Exactly solvable pieces for the SU(3) Heisenberg model on a modulated simple cubic lattice, J = (1/4, 1/3, 1, 1/2)

SU(3) spins, each with three colours, sit on an infinite simple cubic lattice with a periodic pattern of couplings. Its 3D cell has eight sites (A1 to A8), and A1(1,0,0) is A1 shifted by (1,0,0) cells. Each cell's 24 bonds form four symmetry classes:
class 1, J₁ = 1/4: A1–A2, A3–A4, A5–A8, A6–A7 (making dimers)
class 2, J₂ = 1/3: A1–A1(1,0,0), A2–A2(1,0,0), A3–A3(1,0,0), A4–A4(1,0,0), A5–A5(1,0,0), A6–A6(1,0,0), A7–A7(1,0,0), A8–A8(1,0,0) (making chains)
class 3, J₃ = 1: A1–A6(0,1,0), A1–A8, A2–A5(0,0,1), A2–A7, A3–A6, A3–A8(0,−1,0), A4–A5, A4–A7(0,0,−1) (making squares)
class 4, J₄ = 1/2: A1–A4, A2–A3, A5–A6(0,1,−1), A7–A8(0,−1,1) (making dimers)
H = Σ J Pᵢⱼ counts each bond once, and Pᵢⱼ swaps two sites' colours. Bound the ground-state energy per site, e.

Decimal bounds are rounded outwards (lower ones down, upper ones up). Gaps and percentages come from the printed numbers.

Let pₖ be the mean of ⟨P⟩ over class k. The classes have 1/2, 1, 1 and 1/2 bonds per site, so e = (1/8)p₁ + (1/3)p₂ + p₃ + (1/4)p₄. An operator inequality on a small piece, averaged over its symmetry copies, constrains p₁, p₂, p₃ and p₄ in any state. Minimizing e under such constraints gives a lower bound. A piece's sites are numbered as listed. The sum C of all swaps within a set equals Σ (column − row) over the boxes of its Young diagram, which has at most three rows, and subsets' diagrams combine by the Littlewood–Richardson rule. Diagrams are given by row lengths, in the order of the C terms.

Single bonds allow −1 ≤ p₁, p₂, p₃, p₄ ≤ 1, so e ≥ −41/24, with the optimum p = (−1, −1, −1, −1).

Stars.
(a) On the three-arm star {A1, A2, A8, A6(0,1,0)}, P₁₂+P₁₃+P₁₄ = C(1…4) − C(2…4) has minimum −2, at [2,1,1] [2,1] (C = −2, 0), and next −1, at [3,1] [3] (C = 2, 3). Its bonds 1–2 (class 1) and 1–3, 1–4 (class 3) give p₁ + 2p₃ ≥ −2, which the last optimum's −3 violates.
(b) The three-arm star {A1, A4, A8, A6(0,1,0)} has the levels of (a). Its bonds 1–3, 1–4 (class 3) and 1–2 (class 4) give 2p₃ + p₄ ≥ −2, which the last optimum's −3 violates.
(c) On the four-arm star {A1, A8, A1(1,0,0), A1(−1,0,0), A6(0,1,0)}, P₁₂+P₁₃+P₁₄+P₁₅ = C(1…5) − C(2…5) has minimum −2, at [2,2,1] [2,2] (C = −2, 0) and [3,1,1] [3,1] (C = 0, 2), and next −1, at [4,1] [4] (C = 5, 6). Its bonds 1–3, 1–4 (class 2) and 1–2, 1–5 (class 3) give 2p₂ + 2p₃ ≥ −2, which the last optimum's −4 violates.
(d) The four-arm star {A1, A2, A4, A8, A6(0,1,0)} has the levels of (c). Its bonds 1–2 (class 1), 1–4, 1–5 (class 3) and 1–3 (class 4) give p₁ + 2p₃ + p₄ ≥ −2, which the last optimum's −4 violates.
By (a), (b), (c) and (d), e = (1/12)(p₁ + 2p₃) + (5/24)(2p₃ + p₄) + (1/6)(2p₂ + 2p₃) + (1/24)(p₁ + 2p₃ + p₄) ≥ −1/6 − 5/12 − 1/3 − 1/12 = −1, now at p = (0, 0, −1, 0).

Complete multipartite pieces.
(e) On the square {A1, A3(0,1,0), A8, A6(0,1,0)} (opposite corners first), P₁₃+P₁₄+P₂₃+P₂₄ = C(1…4) − C(3,4) − C(1,2) has minimum −2, at [2,1,1] [2] [1,1] (C = −2, 1, −1) and [2,2] [2] [2] (C = 0, 1, 1), up to swapping like groups of sites, and next 0, for example at [2,1,1] [1,1] [1,1] (C = −2, −1, −1). Its four bonds of class 3 give 4p₃ ≥ −2, which the last optimum's −4 violates.
The new optimum also rests on pieces of an earlier kind.
(f) On the five-arm star {A1, A4, A8, A1(1,0,0), A1(−1,0,0), A6(0,1,0)}, P₁₂+P₁₃+P₁₄+P₁₅+P₁₆ = C(1…6) − C(2…6) has minimum −2, at [3,2,1] [3,2] (C = 0, 2) and [4,1,1] [4,1] (C = 3, 5), and next −1, for example at [2³] [2,2,1] (C = −3, −2). Its bonds 1–4, 1–5 (class 2), 1–3, 1–6 (class 3) and 1–2 (class 4) give 2p₂ + 2p₃ + p₄ ≥ −2, which the last optimum's −2 just meets.
(g) On the six-arm star {A1, A2, A4, A8, A1(1,0,0), A1(−1,0,0), A6(0,1,0)}, P₁₂+P₁₃+P₁₄+P₁₅+P₁₆+P₁₇ = C(1…7) − C(2…7) has minimum −2, at [3,3,1] [3,3] (C = 1, 3), [4,2,1] [4,2] (C = 3, 5) and [5,1,1] [5,1] (C = 7, 9), and next −1. Its bonds 1–2 (class 1), 1–5, 1–6 (class 2), 1–4, 1–7 (class 3) and 1–3 (class 4) give p₁ + 2p₂ + 2p₃ + p₄ ≥ −2, which the last optimum's −2 just meets.
By (d), (f), (g) and (e), e = (1/12)(p₁ + 2p₃ + p₄) + (1/8)(2p₂ + 2p₃ + p₄) + (1/24)(p₁ + 2p₂ + 2p₃ + p₄) + (1/8)(4p₃) ≥ −1/6 − 1/4 − 1/12 − 1/4 = −3/4, now at p = (0, 0, −1/2, −1).

Trial states give upper bounds.
A group of n sites, antisymmetrized in n colours, has P = −1 inside. Between groups of n and m sites with s colours in common, ⟨P⟩ = s/(nm).
Colour {A1, A8} with 1,2, {A2, A7} with 1,3, {A3, A6} with 1,2, {A4, A5} with 1,3, {A1(0,0,1), A8(0,0,1)} with 1,3, {A2(0,0,1), A7(0,0,1)} with 1,2, {A3(0,0,1), A6(0,0,1)} with 1,3 and {A4(0,0,1), A5(0,0,1)} with 1,2, and repeat by (2,0,0), (1,0,−1) and (1,−1,0). Then p₁ = 1/4, p₂ = 1/4, p₃ = (8 × (−1) + 8 × 1/4)/16 = −3/8 and p₄ = 1/4, so e ≤ −19/96 < −0.1979.
Colour {A1, A5(0,0,1), A6(0,1,0)} with 1,2,3, {A2, A7, A4(0,0,1)} with 1,2,3 and {A3, A8(0,−1,0)} with 1,2, and repeat in every cell. Then p₁ = 1/3, p₂ = (6 × 1/3 + 2 × 1/2)/8 = 3/8, p₃ = (4 × (−1) + 4 × 1/3)/8 = −1/3 and p₄ = (−1 + 3 × 1/3)/4 = 0, so e ≤ −1/6 < −0.1666.
Random colours have e = 41/72, and the first state gains 221/288 on that.

Each row keeps the pieces above it, except in the last column. Gaps run from the exact fractions above to the −19/96 of the first state, relative to that gain.
pieces added | inequalities kept for these pieces (the strongest for each left side) | e ≥ | gap | e ≥ from these and single bonds
single bonds | 8 | −1.7084 | 197% | −1.7084
stars | 28 | −1.0000 | 105% | −1.0000
complete multipartite pieces | 6 | −0.7500 | 72% | −0.8542
The last column also rests on:
  p₁ + 2p₃ + p₄ ≥ −2, from equal weights on the square {A1, A5, A4, A8} (opposite corners first)
  2p₁ + 2p₂ ≥ −2, from equal weights on the square {A1, A2(1,0,0), A2, A1(1,0,0)} (opposite corners first)
  2p₂ + 2p₄ ≥ −2, from equal weights on the square {A1, A4(1,0,0), A4, A1(1,0,0)} (opposite corners first)
  for complete multipartite pieces, e = (1/48)(p₁ + 2p₃ + p₄) + (5/96)(2p₁ + 2p₂) + (23/96)(4p₃) + (11/96)(2p₂ + 2p₄) ≥ −1/24 − 5/48 − 23/48 − 11/48 = −41/48
Of the inequalities kept in all rows together, 24 aren't printed above, as no bound in the table needs them.

So −0.7500 ≤ e ≤ −0.1979. The first state leaves slack 7/4 in (d), 2 in (f), 9/4 in (g) and 1/2 in (e). Multiplied by 1/12, 1/8, 1/24 and 1/8, that is 26.4%, 45.3%, 17.0% and 11.3% of the gap of 53/96. With e ≤ −19/96, single bonds and the lettered inequalities force −0.500 ≤ p₃ ≤ 0.329.

With unweighted pieces alone, the bound depends on the number of colours as follows:
colours | inequalities that decide | e ≥
2 | p₁ + 2p₃ ≥ −1 (three-arm star); 2p₃ + p₄ ≥ −1 (three-arm star); 2p₂ + 2p₃ ≥ −1 (four-arm star); p₁ + 2p₃ + p₄ ≥ −1 (four-arm star) | −1/2
3 | p₁ + 2p₃ + p₄ ≥ −2 (four-arm star); 2p₂ + 2p₃ + p₄ ≥ −2 (five-arm star); p₁ + 2p₂ + 2p₃ + p₄ ≥ −2 (six-arm star); 4p₃ ≥ −2 (square) | −3/4
4 | p₃ ≥ −1 (bond); p₁ + 2p₃ + p₄ ≥ −3 (four-arm star); 2p₂ + 2p₃ + p₄ ≥ −3 (five-arm star); p₁ + 2p₂ + 2p₃ + p₄ ≥ −3 (six-arm star) | −5/4
5 | p₃ ≥ −1 (bond); p₄ ≥ −1 (bond); 2p₂ + 2p₃ + p₄ ≥ −4 (five-arm star); p₁ + 2p₂ + 2p₃ + p₄ ≥ −4 (six-arm star) | −17/12
6 | p₂ ≥ −1 (bond); p₃ ≥ −1 (bond); p₄ ≥ −1 (bond); p₁ + 2p₂ + 2p₃ + p₄ ≥ −5 (six-arm star) | −19/12
8 | p₁ ≥ −1 (bond); p₂ ≥ −1 (bond); p₃ ≥ −1 (bond); p₄ ≥ −1 (bond) | −41/24